Band bottom of a rectangular array of quantum dots with plane group p2gg

A particle in the infinite continuum has H = −∇²/(4π²) + V. The cell is spanned by perpendicular vectors of lengths 1 and 1.25. With centres in fractional coordinates, V = −5 in discs of radius 0.14 centred at (0.15, 0.35), (0.35, 0.85), (0.65, 0.15) and (0.85, 0.65); and V = 0 elsewhere. Bound its least energy E₀.

Bounds are rounded outwards (lower ones down, upper ones up), and each term in a sum's upper bound is rounded up. Percentage widths come from the printed numbers.

The discs fill f = 4×π×0.14²/1.25 ≈ 0.19704 of the cell. So ⟨V⟩ ≈ −0.9852, its variance is σ² ≈ 3.955, and −5 ≤ E₀ ≤ −0.98. Wave vectors are listed in the reciprocal basis, so exp(2πi G·r) is periodic for integers G = (h, j), and |G|² = h² + 0.64j². The ground state is periodic, and every wave but the constant has kinetic energy t = |G|² ≥ 0.64. Temple's bound fails, since 0.64 − 5 doesn't exceed ⟨V⟩. Capping all those t at 0.64 lowers H to 0.64 + V minus 0.64 times the projector on the constant. So E is a lower bound if 0.64 + V − E is positive, with harmonic mean at least 0.64. At E = −4.51 that mean is 1/(0.19704/0.15 + 0.80296/5.15) ≈ 0.680.

The Fourier coefficients are V(G) = V f F S, where F = 2J₁(x)/x at x = 2π|G| × radius, and S is the mean of exp(−2πi G·r) over the centres. Let w sum |V(G)|² over a set of equivalent G, so that by Parseval the w total σ². Among the first shells, it vanishes for (0, 1), (1, 0) and (0, 3). Off the constant, H ≥ t − 5, so by the Schur complement any E below −4.36 with Σ w/(t − 5 − E) ≤ ⟨V⟩ − E is a lower bound. Try E = −4.37, with F and w calculated from unrounded values:

G | count | t | x | F | S | w | w/(t − 0.63) ≤
(1, 1) | 4 | 1.64 | 1.13 | 0.850 | −0.345 | 0.3345 | 0.332
(0, 2) | 2 | 2.56 | 1.41 | 0.772 | −0.309 | 0.1105 | 0.058
(1, 2) | 4 | 3.56 | 1.66 | 0.693 | 0.769 | 1.104 | 0.377
(2, 0) | 2 | 4 | 1.76 | 0.660 | −0.309 | 0.0807 | 0.024
(2, 1) | 4 | 4.64 | 1.89 | 0.614 | −0.769 | 0.8652 | 0.216

The remaining 1.46, or 37% of σ², has t ≥ 6.56 and adds at most 0.247. The total, 1.254, is under ⟨V⟩ − E ≥ 3.384, so E₀ ≥ −4.37, which beats −4.51.

In real space, cut out a disc of radius 0.24 around each dot, with a free (Neumann) wall, which can only lower the energy. These don't overlap, and H ≥ 0 between them. At E = −2.49 the radial solution J₀(qr) has q ≈ 9.954, no node, and u′/u ≈ −9.44 at r = 0.14. The outer solution, with decay rate 9.915 and no slope at the wall, has the lower value −9.49 there. Joined, they make a positive u with Hu ≥ Eu, so E₀ ≥ −2.49, which is better than −4.37.

Now keep all waves below t = Λ, and write [g] for a function's matrix in them. Schur's bound subtracts ([V²] − [V]²)/(Λ − 5 − E) from [V]. Capping the kinetic energy at Λ replaces [V] by [1/(Λ + V − E)]⁻¹ − Λ + E, since a positive g is at least [1/g]⁻¹. Either way, E is a lower bound if t plus that matrix has no eigenvalue below E.

waves | Λ | Ritz (upper) | Schur | capped | width/(⟨V⟩ − E₀) | time
1 | 0.640 | −0.98 | −5.29 | −4.51 | 294% | 4 ms
9 | 2.56 | −1.24 | −4.40 | −3.28 | 170% | 4 ms
23 | 6.56 | −1.91 | −2.83 | −2.45 | 45% | 5 ms
71 | 18.6 | −2.168 | −2.250 | −2.239 | 5.9% | 11 ms
199 | 51.6 | −2.182 | −2.199 | −2.198 | 1.3% | 49 ms
603 | 153 | −2.1858 | −2.1892 | −2.1891 | 0.27% | 0.5 s

So −2.1891 ≤ E₀ ≤ −2.1858. The table's percentages take ⟨V⟩ − E₀ as 1.2006. From 71 waves on, the width falls about as Λ^−1.5. The Ritz state has kinetic energy 1.2, and 68% of its weight in the discs, which fill 20%.

Second-order perturbation theory has Σw/t ≈ 0.204 + 0.043 + 0.310 + 0.020 + 0.186, plus at most 0.223. Its energy, in [−1.98, −1.74], is provably too high.

At other strengths:

V scaled by | ⟨V⟩ | capped, one wave | E₀ from 199 waves
−1 | 0.99 | 0.11 | [0.492, 0.497]
0.25 | −0.25 | −0.81 | [−0.309, −0.307]
1 | −0.99 | −4.51 | [−2.198, −2.182]
4 | −3.94 | −19.49 | [−15.43, −15.29]